Energy bounds for the spin-½ Heisenberg chain with random bonds

An infinite chain has spins Sₙ of length ½ (ħ = 1). A bond of type A adds −0.5 Sₙ·Sₙ₊₁ to H, and one of type B adds Sₙ·Sₙ₊₁. Each bond is independently A with probability 1/3. Bound the ground-state energy per site, e.

Bounds are rounded outwards (lower ones down, upper ones up). Gaps and percentages come from the printed numbers.

Share each term equally among the windows of three spins that hold it. H is the sum of the windows' operators, so e is at least the mean of their lowest levels.

bonds | frequency | operator | lowest level
AA | 1/9 | −0.25 S₁·S₂ − 0.25 S₂·S₃ | −0.125
AB | 2/9 | −0.25 S₁·S₂ + 0.5 S₂·S₃ | −(1 + 2√7)/16 ≈ −0.3932
BA | 2/9 | 0.5 S₁·S₂ − 0.25 S₂·S₃ | −(1 + 2√7)/16 ≈ −0.3932
BB | 4/9 | 0.5 S₁·S₂ + 0.5 S₂·S₃ | −0.5

So e ≥ −0.4109.

On four spins equal shares give −0.4137. Shares may depend on the word, if they still add up along the chain. These optimized and rounded ones do better:

bonds | frequency | operator | lowest level
AAA | 1/27 | −0.1 S₁·S₂ − 0.3 S₂·S₃ − 0.1 S₃·S₄ | −0.125
AAB | 2/27 | −0.1 S₁·S₂ − 0.2 S₂·S₃ + 0.1 S₃·S₄ | −0.1302
ABA | 2/27 | −0.2 S₁·S₂ + 0.8 S₂·S₃ − 0.2 S₃·S₄ | −(1 + 2√7)/10 ≈ −0.6292
ABB | 4/27 | −0.2 S₁·S₂ + 0.6 S₂·S₃ + 0.3 S₃·S₄ | −0.5084
BAA | 2/27 | 0.1 S₁·S₂ − 0.2 S₂·S₃ − 0.1 S₃·S₄ | −0.1302
BAB | 4/27 | 0.1 S₁·S₂ − 0.1 S₂·S₃ + 0.1 S₃·S₄ | −(1 + 2√7)/40 ≈ −0.1573
BBA | 4/27 | 0.3 S₁·S₂ + 0.6 S₂·S₃ − 0.2 S₃·S₄ | −0.5084
BBB | 8/27 | 0.3 S₁·S₂ + 0.4 S₂·S₃ + 0.3 S₃·S₄ | −(5 + 2√7)/20 ≈ −0.5146

So e ≥ −0.3970.

From above, cut the chain into blocks in symmetrized ground states, so that cut bonds average to zero. For example, open blocks have ground energies −0.125 for A, −0.750 for B, −0.375 for AAA, −0.908 for AAB, −0.866 for ABA, −1.094 for ABB, −1.521 for BAB and −1.616 for BBB. Cuts chosen from left to right, each after seeing the bonds of the longest allowed block and the next bond, give e ≤ −0.306 for blocks of up to 2 spins, −0.338 for 4, −0.350 for 6, −0.356 for 8 and −0.359 for 10.

In the optimized lower bounds below, each window may pass to the next any operator on their common spins, which can beat the shares printed above. A gap is the distance to −0.359, as a fraction of |e| ≈ 0.359.

spins | words | equal shares | gap | optimized | gap | time
3 | 4 | −0.4109 | 14% | −0.4109 | 14% | 0.1 s
4 | 8 | −0.4137 | 15% | −0.394 | 9.7% | 0.3 s
5 | 16 | −0.394 | 9.7% | −0.379 | 5.6% | 1 s
6 | 32 | −0.393 | 9.5% | −0.375 | 4.5% | 5 s
7 | 64 | −0.386 | 7.5% | −0.371 | 3.3% | 28 s

Hence −0.371 ≤ e ≤ −0.359. The lower bound comes from the optimized windows of seven spins in this table, by a separate certificate that is not printed. As an uncertified estimate, a matrix-product state on a typical sample of 1500 bonds has −0.365 per site, which suggests that roughly 50% of this gap is the upper bound's.